Torsional levels of 3,3-dibromopropene

Let φ be the H–C–C–C dihedral angle of 3,3-dibromopropene (SMILES C=CC(Br)Br). In cm⁻¹, on 2π-periodic functions,

H = −(d/dφ)F(d/dφ) + V, F = 1.27 − 0.04 cos φ − 0.25 cos 2φ + 0.04 cos 3φ,
V = 795 − 123 cos φ − 148 cos 2φ − 508 cos 3φ − 13 cos 4φ − 3 cos 5φ.

V was fitted to MP2/def2-TZVP energies along a relaxed scan (rms error 7 cm⁻¹), and F to the inverse reduced moment of inertia; the rounded numbers define H. Let E₀ < E₁ < … be the levels whose states are even in φ. Bound the ground level E₀ and the spacings above it, and find what they prove about the shape of 3,3-dibromopropene. All claims are about this model, not about experiment.

Bounds, including derived ones, the tabulated min U and any figure marked "at least", are rounded outwards (lower ones down, upper ones up). Percentages come from the printed numbers.

Between 0° and 180°, V peaks at 64° (1330.1) and 180° (1268.0). The well at 0° has V = 0.000 and V″ = 5570.00, so its harmonic quantum is √(2·1.02000·5570.00) = 106.596 and its harmonic ground level 53.298. The well at 122° has V = 428.798 and V″ = 4072.55, so its harmonic quantum is √(2·1.44313·4072.55) = 108.418 and its harmonic ground level 483.007.

For any S(φ), Barta's inequality with exp S gives E₀ ≥ min U, where U = V − (FS′)′ − FS′². A cosine series S makes U a polynomial in cos φ, whose minimum is checked by Sturm's theorem.

S = 18 cos φ gives U ≈ 569.0 − 91.4 cos φ + 96.8 cos 2φ − 524.5 cos 3φ − 31.8 cos 4φ + 0.2 cos 5φ, with the minima 18.4 at 0° and 43.9 at 116°.

S = 13.41027 cos φ + 9.63358 cos 2φ gives a U with the minima 52.98348 at 0°, 52.98345 at 10° and 337 at 126°.

S = 25.62586 cos φ + 4.741016 cos 2φ + 0.81734 cos 3φ gives a U with the minima 52.984904 at 0°, 52.984906 at 10° and 52.985061 at 106°.

cosines in S | best min U found | distance to the upper bound 52.985623, relative to the zero-point energy 53.0 | time
1 | 18.3 | 65% | 80 ms
2 | 52.9834 | 0.0042% | 200 ms
3 | 52.98490 | 0.0014% | 200 ms

Excited levels need another argument. Keep cos mφ for m ≤ M. Within the omitted waves H ≥ 1.02m², and only the first 5 of them couple back, so a finite matrix bounds every level from below. That floor passes E₃ only from m ≈ √(481.8/1.02) = 21.7. The upper ends are Ritz values, and the results after this table use M = 48. Rows that would repeat the one above are left out.

M | E₀ | E₃ | time
6 | [−132, 119] | [101, 769] | 8 ms
12 | [−19, 59] | [168, 598] | 10 ms
18 | [52.1, 53.3] | [339, 528] | 20 ms
24 | [52.9819, 52.9881] | [481.84603, 481.84630] | 20 ms
30 | [52.985613, 52.985633] | [481.846258, 481.846259] | 30 ms
36 | [52.985622, 52.985623] | [481.846258, 481.846259] | 30 ms

In this table Barta's bound with 3 cosines is passed at M = 30. The lowest harmonic level, 53.298, is too high by at least 0.31.

With E₁ in [260.2556, 260.2557], the spacing E₁ − E₀ is 207.26 to 207.28. The same truncation works in the other sector, where the bounds are subtracted before rounding. Among sin mφ, the lowest level is 104.64 to 104.65 above E₀. E₀ is about 1215.0 below the lowest peak, at 180°.

Which levels belong to the well at 122°? A Ritz vector's residual, over the certified distance to the neighbouring levels, bounds the error in any probability (Davis–Kahan), here by 6×10⁻⁵. The weights from 64° to 180°, with its symmetric images, are:

level | energy | weight
E₀ | [52.985622, 52.985623] | ≤ 0.001
E₁ | [260.2556, 260.2557] | ≤ 0.001
E₂ | [459.0759, 459.0760] | ≤ 0.001
E₃ | [481.846258, 481.846259] | ≥ 0.999

So E₃ is the first of these levels to lie mostly in that range, and it is below the well's rim, 1330.1. That conformer of 3,3-dibromopropene is 428.86 to 428.87 cm⁻¹ above the ground level. Against the well at 0°, the minima alone would say 428.80, and the harmonic levels 429.71.

Gaps and ratios use the printed bounds unless stated. Intermediate decimals and uncertified values are each rounded from full precision.